Error bounds on the occupation of 5σ in triplet LiN

LiN has a bond of 1.86 Å, with z pointing from Li to N. Ĥ is the Coulomb Hamiltonian of 6 electrons (4 more are frozen) in 10 orbitals: 3σ² 4σ² 1π² of Hartree–Fock (ROHF) in cc-pVTZ, and the 6 virtual combinations with the largest summed exchange integrals with them. Its rounded integrals define a finite-basis problem, not the continuum one. Energies are in mEh, with totals counted from E(ROHF) = −61.829 Eh. The spin-averaged Fock levels are 3σ −826 (88% on N), 4σ −305 (96% on N), 1π −61 (95% on N), 5σ 2921, 2π 3136, 6σ 3235 and 1δ 3291. Percentages are uncertified weights of orbitals on atoms and, below, of vectors in excitations i → a of the ROHF determinant (only the largest are listed).

ψ is the lowest of 1746 ³A₂ states (in C₂v), and A is the occupation of 5σ, the number of electrons in that orbital. Operators are projected on these states. Enclose ⟨A⟩ in ψ from the means E, a and standard deviations σ, Δ of Ĥ, A in trial states φ: Ritz vectors in the Hartree–Fock determinant's Krylov spaces. A sharp floor under the second level may be used. Bounds are rounded outwards. Widths are taken from the printed bounds; other table entries, intermediate steps and diagnostics use unrounded values.

As an exception, ratios quoted in the text come from the printed numbers. Bounds on sin θ are rounded up, and the worst-case cos θ down.

The one-electron matrix of A has the rounded eigenvalues 0 (×9), 1. Filling the unrounded ones from either end with 4 up spins and 2 down spins gives A₋ = 0 ≤ A ≤ A₊ = 2. The determinant is an eigenstate of A, with Δ = 0, and its σ² = 497² is 16% 3σ → 1δ, 14% 4σ 1π → 2π 1δ and 11% 3σ 4σ → 1π 2π. The second ³A₂ level (95% 4σ → 5σ), rounded down, is β = 2583. A verified Cholesky factorization of Ĥ − β plus a rank-one term proves that only ψ lies below it (this step needs the whole matrix, and is not timed below).

Write ψ = φ cos θ + χ sin θ, with χ ⊥ φ. Any admixture of levels above β adds to the spread of φ's energy, so (Temple, Eckart) tan θ ≤ σ/(β − E), which for Krylov 2 is 126.6/(2583 + 43.7): at worst, sin θ = 0.0482 and cos θ = 0.9988. If B ⪰ 0 has mean b in φ, Cauchy–Schwarz gives ⟨B⟩ ≥ ⟨ψ|B|φ⟩²/b ≥ (b cos θ − Δ sin θ)²/b for a positive bracket (Weinhold). Here a = 0.002 and Δ = 0.05169. For B = A the bracket is 0.002×0.9988 − 0.05169×0.0482 = −0.0005, which adds nothing to A₋. For B = 2 − A the bracket is 1.998×0.9988 − 0.05169×0.0482 = 1.993, so ⟨A⟩ ≤ 2 − 1.993²/1.998 ≈ 0.012.

The same steps for each trial state, with the milliseconds taken to find it, give:
φ | dimension | ms | E | σ | a | Δ | sin θ ≤ | lower | upper
ROHF | 1 | <0.1 | 0.0 | 497 | 0.000 | 0 | 0.190 | A₋ | 0.072
Krylov 2 | 2 | 4 | −43.7 | 127 | 0.002 | 0.0517 | 0.0482 | A₋ | 0.012
Krylov 4 | 4 | 7 | −47.1 | 14.3 | 0.0018 | 0.0512 | 0.00544 | 0.0013 | 0.0025
Krylov 6 | 6 | 9 | −47.1 | 2.34 | 0.00183 | 0.0511 | 0.000891 | 0.00174 | 0.00193
Krylov 8 | 8 | 11 | −47.1 | 0.597 | 0.001840 | 0.0511 | 0.000228 | 0.001816 | 0.001863
Krylov 12 | 12 | 15 | −47.1 | 0.0139 | 0.0018413 | 0.0511 | 5.30×10⁻⁶ | 0.0018407 | 0.0018419

The width at Krylov 12 is 0.065% of 0.00184, the distance from ROHF's 0 to the uncertified true 0.00184.

Diagonalization (uncertified) gives E₀ = −47.13 and ⟨A⟩ = 0.0018412, and locates the slack. For some of the trial states, the table compares the bound on sin θ that an exact E₀ would allow with the true value, and then shows what the error χ is made of and how much it changes ⟨A⟩:
φ | E − E₀ | Eckart's √((E − E₀)/(β − E₀)) | true sin θ | χ | cosine of χ and (A − a)φ | linear term, sin 2θ ⟨χ, Aφ⟩ | ⟨A⟩ − a
Krylov 2 | 3.4 | 0.037 | 0.029 | 60% doubles | 0.00032 | 9.6×10⁻⁷ | 0.00013
Krylov 4 | 0.024 | 0.0031 | 0.0019 | 54% doubles | 0.0021 | 4.1×10⁻⁷ | 1.7×10⁻⁶
Krylov 6 | 0.00078 | 0.00055 | 0.00042 | 49% doubles | 0.16 | 6.8×10⁻⁶ | 6.8×10⁻⁶
Krylov 8 | 3.9×10⁻⁵ | 0.00013 | 8.0×10⁻⁵ | 52% doubles | 0.21 | 1.7×10⁻⁶ | 1.7×10⁻⁶

At Krylov 4, the bound on sin θ is 2.9 times the truth: it allows for an error only 2630 above E₀, while the root-mean-square excitation is 7630.

With Krylov 12's sin θ ≤ 5.30×10⁻⁶, other observables are bounded too:
observable | range | ROHF | a | Δ | lower | upper
spatial extent, Σr² over the 6 active electrons, about the centre of nuclear charge (in a₀²) | [11.9, 29.9] | 24.7959 | 24.770959 | 2.67 | 24.770930 | 24.770988
kinetic energy, ½Σp² over the 6 active electrons (in Eh) | [7.4, 46.2] | 10.3399 | 10.40346 | 5.63 | 10.40339 | 10.40352

Varying Li–N, with new orbitals, Krylov 12 gives:
Li–N | β − E | σ | sin θ ≤ | range | a | Δ | lower | upper
1.60 Å | 2744 | 0.0141 | 5.13×10⁻⁶ | [0, 2] | 0.0011513 | 0.0439 | 0.0011508 | 0.0011518
1.86 Å | 2630 | 0.0139 | 5.30×10⁻⁶ | [0, 2] | 0.0018413 | 0.0511 | 0.0018407 | 0.0018419
2.20 Å | 2522 | 0.0159 | 6.31×10⁻⁶ | [0, 2] | 0.0027574 | 0.0603 | 0.0027565 | 0.0027582
2.50 Å | 2373 | 0.0479 | 2.02×10⁻⁵ | [0, 2] | 0.0036629 | 0.0700 | 0.0036600 | 0.0036657
3.00 Å | 1620 | 0.340 | 0.000210 | [0, 2] | 0.006770 | 0.104 | 0.006726 | 0.006814

So ⟨A⟩ rises at each step from 1.60 Å to 3.00 Å.